The best order of 5 unequal ions in a linear harmonic trap

5 classical particles move on the x axis: 4 of kind A (charge q = 1, trap energy 0.5x² + 0.1x) and 1 of kind B (charge q = 1, trap energy 0.5x² − 0.5x). A pair at distance r adds qq′/r. Find the order in the ground state, and enclose its energy E₀.

Bounds, including the cost of other orders, are rounded outwards (lower ones down, upper ones up), and the closest rival's energy down and its slack up. Percentages come from the printed bounds.

In a fixed order each pair energy is convex in x′ − x, so it lies above its tangent at trial positions, a constant force qq′/r². The particles then decouple. With G the net force on one from the others and the linear term, minimizing kx²/2 − Gx, where k = q, gives E ≥ E_trial − Σ (kx − G)²/(2k) for that whole order. Take AAAAB at −1.8, −0.8, 0, 0.8, 1.9. For each later particle, a row gives the distance, the pair energy and the force on that particle.
A₁ | 1, 1, 1 | 1.8, 0.556, 0.309 | 2.6, 0.385, 0.148 | 3.7, 0.27, 0.073
A₂ | 0.8, 1.25, 1.563 | 1.6, 0.625, 0.391 | 2.7, 0.37, 0.137
A₃ | 0.8, 1.25, 1.563 | 1.9, 0.526, 0.277
A₄ | 1.1, 0.909, 0.826
particle | G | kx | slack
A₁ | −1.63 | −1.8 | 0.014
A₂ | −1.191 | −0.8 | 0.076
A₃ | −0.068 | 0 | 0.0023
A₄ | 1.176 | 0.8 | 0.071
B₅ | 1.813 | 1.9 | 0.0038
The rows' pair energies sum to 2.211 + 2.245 + 1.776 + 0.909, and the trap adds 2.935. The minimum for AAAAB is therefore in [9.90, 10.08].

trial for AAAAB | lower | upper | gap/E₀
equal spacing 0.9 from −1.8, matched to the equilibrium | 9.77 | 10.10 | 3.3%
equilibrium rounded to 0.1 | 9.90 | 10.08 | 1.8%
equilibrium rounded to 0.01 | 10.05508 | 10.05607 | 0.0098%
equilibrium rounded to 0.001 | 10.055930 | 10.055943 | 0.00013%

The closest rival, AAABA, taken at −1.8, −0.8, 0, 0.9, 1.8, has the unbalanced forces 0.177, −0.356, 0.228, 0.083, −0.132, so it can't go below its energy less its slack, 10.639 − 0.118 = 10.521. Certifying all 5 orders at their equilibria, in interval arithmetic, took under 0.01 s.
rank | order | spacings | E, at least
1 | AAAAB | 0.93, 0.84, 0.86, 1.05 | 10.055940
2 | AAABA | 0.94, 0.85, 0.89, 0.87 | 10.627
3 | AABAA | 0.95, 0.88, 0.77, 0.90 | 11.12
4 | ABAAA | 0.98, 0.76, 0.80, 0.90 | 11.61
5 | BAAAA | 0.82, 0.79, 0.80, 0.91 | 12.15
The first equilibrium's energy is at most 10.055941. So 10.055940 ≤ E₀ ≤ 10.055941, and the ground state is AAAAB. Any other order costs at least 0.57 more, about 5.7% of E₀.